Moment hierarchy for the transverse-field Ising ferromagnet on a modulated diamond lattice, J = (−1, −0.8, −0.3), h = 1.2

Spins 1/2 with Pauli matrices X, Y, Z sit on an infinite diamond lattice with a periodic pattern of couplings. Its 3D cell has eight sites (A1 to A4, B1, B2, C1, C2), and B2(0,0,−1) is B2 shifted by (0,0,−1) cells. Each cell's 16 bonds form three symmetry classes:
class 1, J₁ = −1: A1–B2(0,0,−1), A2–B1, A3–B2, A4–B1 (making three-site paths)
class 2, J₂ = −0.8: A1–C1, A1–C2, A2–C1(0,1,0), A2–C2(0,1,1), A3–C1, A3–C2(−1,0,1), A4–C1(1,1,0), A4–C2(0,1,0) (making sheets)
class 3, J₃ = −0.3: A1–B1, A2–B2, A3–B1(−1,0,0), A4–B2(1,0,−1) (making three-site paths)
H = Σ J ZᵢZⱼ − h Σ Xᵢ counts each bond once, with h = 1.2. Bound the ground-state energy per site, e.

Bounds and proved ranges are rounded outwards (lower ends down, upper ends up). Gaps and percentages come from the printed numbers.

Let z₁, z₂, z₃ be the means of ⟨ZZ⟩ over each class and x(A), x(B), x(C) those of ⟨X⟩ over each letter's sites. Then e = −0.5 z₁ − 0.8 z₂ − 0.15 z₃ − 0.6 x(A) − 0.3 x(B) − 0.3 x(C). Squares give a first bound. Products are symmetrized, so that anticommuting strings cancel, and a string outside H is bounded by ±1.
Call A1 site 0 and B2(0,0,−1), C1, C2, B1 sites 1 to 4, with T₁ = Z₀Z₁, T₂ = Z₀Z₂+Z₀Z₃, T₃ = Z₀Z₄ and T₄ = X₀. For V = −1.57 + 0.37 T₁ + 0.36 T₂ + 0.12 T₃ + T₄,
  0 ≤ V² = 2.4649 − 1.1618 T₁ − 1.1304 T₂ − 0.3768 T₃ − 3.14 T₄ + 0.1369 T₁² + 0.2664 T₁T₂ + 0.0888 T₁T₃ + 0.74 T₁T₄ + 0.1296 T₂² + 0.0864 T₂T₃ + 0.72 T₂T₄ + 0.0144 T₃² + 0.24 T₃T₄ + T₄².
On average T₁ = z₁, T₂ = 2z₂, T₃ = z₃, T₄ = x(A), T₁² = 1, T₁T₂ ≤ 2, T₁T₃ ≤ 1, T₁T₄ = 0, T₂² ≤ 4, T₂T₃ ≤ 2, T₂T₄ = 0, T₃² = 1, T₃T₄ = 0 and T₄² = 1, so −1.1618 z₁ − 2.2608 z₂ − 0.3768 z₃ − 3.14 x(A) ≥ −4.929.
Call B1 site 0 and A2, A4, A1, A3(1,0,0) sites 1 to 4, with T₁ = Z₀Z₁+Z₀Z₂, T₂ = Z₀Z₃+Z₀Z₄ and T₃ = X₀. For V = −1.57 + 0.48 T₁ + 0.13 T₂ + T₃,
  0 ≤ V² = 2.4649 − 1.5072 T₁ − 0.4082 T₂ − 3.14 T₃ + 0.2304 T₁² + 0.1248 T₁T₂ + 0.96 T₁T₃ + 0.0169 T₂² + 0.26 T₂T₃ + T₃².
On average T₁ = 2z₁, T₂ = 2z₃, T₃ = x(B), T₁² ≤ 4, T₁T₂ ≤ 4, T₁T₃ = 0, T₂² ≤ 4, T₂T₃ = 0 and T₃² = 1, so −3.0144 z₁ − 0.8164 z₃ − 3.14 x(B) ≥ −4.9533.
Call C1 site 0 and A1, A3, A2(0,−1,0), A4(−1,−1,0) sites 1 to 4, with T₁ = Z₀Z₁+Z₀Z₂+Z₀Z₃+Z₀Z₄ and T₂ = X₀. For V = −1.57 + 0.3 T₁ + T₂,
  0 ≤ V² = 2.4649 − 0.942 T₁ − 3.14 T₂ + 0.09 T₁² + 0.6 T₁T₂ + T₂².
On average T₁ = 4z₂, T₂ = x(C), T₁² ≤ 16, T₁T₂ = 0 and T₂² = 1, so −3.768 z₂ − 3.14 x(C) ≥ −4.9049.
Multiplying by 0.1911, 0.09222 and 0.09554 and adding gives e ≥ −1.86734 + R, with the remainder R = 0.000008 z₁ − 0.00797 z₂ − 0.00271 z₃ + 0.00006 x(A) − 0.01043 x(B) − 0.000005 x(C) (rounded away from zero). Since z₁ ≥ −1, z₂ ≤ 1, z₃ ≤ 1, x(A) ≥ −1, x(B) ≤ 1 and x(C) ≤ 1, R ≥ −0.02119. So e ≥ −1.8886.

Any state bounds e from above. These repeat a unit along the given cell vectors, perhaps with commuting or disjoint gates on top, so that interval arithmetic can evaluate them on the infinite lattice.
optimized unit | repeated by | e ≤
eight unentangled spins | (1,0,0) (0,1,0) (0,0,1) | −1.6993
eight spins with 16 commuting gates exp(−iθSᶻSᶻ), one a bond, in local axes | (1,0,0) (0,1,0) (0,0,1) | −1.7037
one 16-site cluster | (1,0,0) (0,1,0) (0,0,2) | −1.7029
one 16-site cluster joined by four 4-site gates | (1,1,0) (1,0,1) (0,1,1) | −1.7038

The matrix ⟨P†Q⟩ over any list of operators is positive semidefinite in every state. A ground state averaged over symmetries keeps its energy, so entries can be equated under translations and 8 point operations, and many vanish or coincide by spin symmetries and time reversal. Optimizing over the remaining entries, or moments, is a semidefinite program, whose dual certificate is verified in interval arithmetic. Lists are centred on A1, B1 and C1, with 1 included, and reach is the sum of an operator's sites' distances from the centre, in bonds. For example, with A1, B2(0,0,−1), C1, B1 as sites 0 to 3, the matrix's real part includes
P \ Q | Z₀ | Z₁ | Z₂ | Z₃ | iY₀
Z₀ | 1 | z₁ | z₂ | z₃ | x(A)
Z₁ | z₁ | 1 | ⟨Z₁Z₂⟩ | ⟨Z₁Z₃⟩ | 0
Z₂ | z₂ | ⟨Z₁Z₂⟩ | 1 | ⟨Z₂Z₃⟩ | 0
Z₃ | z₃ | ⟨Z₁Z₃⟩ | ⟨Z₂Z₃⟩ | 1 | 0
iY₀ | x(A) | 0 | 0 | 0 | 1

rung | operators added (how many at each centre) | moments | e ≥ | relative gap to −1.7038 | seconds
1 | X, Y, Z to reach 1 (15+15+15); H's own bond strings to reach 1 (4+4+4) | 53 | −1.7595 | 3.3% | <0.1
2 | X, Y, Z to reach 2 (51+51+51); H's own bond strings to reach 5 (52+52+52) | 697 | −1.7296 | 1.5% | 0.6
3 | other Pauli strings on bonds to reach 1 (32+32+32) | 1238 | −1.7122 | 0.49% | 2
4 | X, Y, Z to reach 3 (123+123+123); other Pauli strings on bonds to reach 3 (128+128+128) | 4223 | −1.7065 | 0.16% | 26

Starting from rung 3's −1.7122, each group of operators is either dropped or extended by one shell, and the extensions' gains were used to choose rung 4:
operators | e ≥ if dropped | next reach (how many) | moments | e ≥ if extended
X, Y, Z | −1.7293 | 3 (123+123+123) | 2055 | −1.7090
H's own bond strings | −1.7123 | 7 (112+112+112) | 2161 | −1.7122
other Pauli strings on bonds | −1.7296 | 3 (128+128+128) | 3094 | −1.7076
Dropping other Pauli strings on bonds costs most, 0.0174 or 207% of that rung's gap. Of the extensions that were run, that of other Pauli strings on bonds gains most, 0.0046 or 55% of that rung's gap.

Rung 4 raises the −1.8886 worked out above to −1.7065, with a separate certificate that isn't printed. So −1.7065 ≤ e ≤ −1.7038, which is 0.0045 to 0.0072 below the unentangled state's −1.6993. Quantum Monte Carlo on 1728 sites at temperature 1/10 gives an uncertified −1.7042 ± 0.0004. Minimizing and maximizing a mean under rung 3 and e ≤ −1.7038 bounds it too.
symmetry-averaged mean | rung 4, uncertified | best trial state | proved range
z₁ | 0.802 | 0.806 | 0.705 to 0.872
z₂ | 0.827 | 0.832 | 0.737 to 0.888
z₃ | 0.788 | 0.794 | not run
x(A) | 0.437 | 0.429 | not run
x(B) | 0.475 | 0.468 | not run
x(C) | 0.404 | 0.395 | 0.283 to 0.545
ZZ on A1–A2 (2 steps) | 0.804 | not run | 0.674 to 0.883
ZZ on A1–A3 (2 steps) | 0.805 | not run | 0.685 to 0.886
ZZ on A1–B2 (3 steps) | 0.786 | not run | 0.653 to 0.871
ZZ on A1–B1(−1,0,0) (3 steps) | 0.785 | not run | not run
ZZ on A1–A1(1,0,0) (4 steps) | 0.806 | not run | not run

At other values of h, rung 3 and a state with commuting gates, its repeating unit and angles chosen afresh for each row, give these bounds, beside some of the rung's uncertified means:
h | e ≥ | e ≤ | relative gap | x(A) | x(B) | x(C) | ZZ on A1–A2
0.45 | −1.4855 | −1.4851 | 0.027% | 0.16 | 0.17 | 0.14 | 0.98
0.7 | −1.5368 | −1.5354 | 0.091% | 0.25 | 0.28 | 0.23 | 0.94
0.95 | −1.6123 | −1.6080 | 0.27% | 0.35 | 0.38 | 0.32 | 0.88
1.45 | −1.8375 | −1.8232 | 0.78% | 0.55 | 0.59 | 0.52 | 0.69
1.7 | −1.9890 | −1.9674 | 1.1% | 0.66 | 0.69 | 0.63 | 0.56
2.2 | −2.3686 | −2.3359 | 1.4% | 0.85 | 0.87 | 0.83 | 0.25